The low levels of LiH₄⁶⁺ as a pentagon

Nuclei 1–5, of charges 1, 1, 3, 1, 1, are fixed in order around a regular pentagon of side 1 about the origin of the xy plane, with 1 on the x axis. An electron in ℝ³, at distances r₁, …, r₅ from them, has H = −½Δ − 1/r₁ − 1/r₂ − 3/r₃ − 1/r₄ − 1/r₅ in atomic units. Which levels lie below −2.645, and in what order?

Bounds are rounded outwards (lower ones down, upper ones up). Gaps come from the printed bounds, as does the estimate's percentage error, which is rounded down.

The point group C₂v makes the sites within {1,5} and {2,4} equivalent. Its 4 symmetry sectors are named here by a function that belongs to each, about the centroid, (s) being the invariant one and φ the azimuth. The second level of (s) is called 2(s). One s orbital on each of the 5 sites spans 3×(s) and 2×(sin 5φ), and the 15 p orbitals span 5×(s), 3×(z), 5×(sin 5φ) and 2×(z sin 5φ).

Charge 3 alone has shells at −9/2, −9/8 and −1/2, and the others add −3.24 at its site. First-order perturbation theory within each shell is uncertified, and its states needn't resemble the true ones. Matched to each sector's levels by rank, it puts 1(s) near −7.716, 2(s) near −4.163, 1(sin 5φ) near −3.596, 1(z) near −3.298, 3(s) near −2.843, 4(s) near −1.936 and 2(sin 5φ) near −1.882.

By Birman–Schwinger, the levels below −(2.3)²/2 are as many as the eigenvalues above 2.3 of Σ ZᵢPᵢₙ/n, where Zᵢ is site i's charge and Pᵢₙ projects on its shell n of Sturmians (hydrogen orbitals with exponent 2.3) in the inner product of −½Δ + 2.645. Past shell N, replacing 1/n by 0 can only lower that count, and by 1/(N+1) only raise it. The larger count is finite once 7/(N+1) < 2.3, from N = 3 on. Interval arithmetic gives these numbers of levels in each sector, and of states in all:
N | (s) | (z) | (sin 5φ) | others | states | time
2 | ≥2 | ≥0 | ≥0 | ≥0 | ≥2 | 10 ms
3 | 2–5 | 1–2 | 1–2 | 0 | 4–9 | 50 ms
4 | 4 | 1 | 1–2 | 0 | 6–7 | 80 ms
6 | 4 | 1 | 2 | 0 | 7 | 0.1 s
So exactly 7 states, not counting spin, lie below −2.645.

Moving the exponent from 2.3 until a count changes encloses each level E.
level | N=4 (0.2 s) | N=8 (0.7 s) | N=12 (6.7 s) | functions | last gap/(−E)
1(s) | [−8.16, −7.28] | [−7.88, −7.72] | [−7.842, −7.785] | 931 | 0.7%
2(s) | [−5.15, −4.75] | [−5.034, −4.977] | [−5.020, −4.999] | 931 | 0.4%
3(s) | [−3.43, −2.88] | [−3.204, −3.117] | [−3.180, −3.148] | 931 | 1%
4(s) | [−3.19, −2.65] | [−3.114, −3.085] | [−3.1083, −3.1019] | 931 | 0.2%
1(z) | [−3.74, −3.58] | [−3.7061, −3.6970] | [−3.7044, −3.7024] | 733 | 0.05%
1(sin 5φ) | [−4.52, −4.28] | [−4.470, −4.453] | [−4.4659, −4.4609] | 889 | 0.1%
2(sin 5φ) | [−2.95, −2.46] | [−2.852, −2.829] | [−2.8468, −2.8412] | 889 | 0.2%
Of 14 pairs of levels in different sectors, these columns order 12, 14 and 14. N = 12 proves 1(s) < 2(s) < 1(sin 5φ) < 1(z) < 3(s) < 4(s) < 2(sin 5φ).

The first excitation, to 2(s), costs between 2.76 and 2.85. Among the pairs of levels in different sectors that the first-order estimate orders, these bounds confirm 14 and reverse none. The estimate −1.936 for 4(s) is at least 37% too high.

With all lengths times 2, N = 12 gives 1(s) in [−6.22, −5.99], 2(s) in [−3.324, −3.296], 1(sin 5φ) in [−3.0817, −3.0721], 1(z) in [−2.6498, −2.6399], 3(s) in [−2.661, −2.628], 4(s) in [−2.427, −2.399] and 2(sin 5φ) in [−2.391, −2.376]. These enclosures don't show that any pair changes order.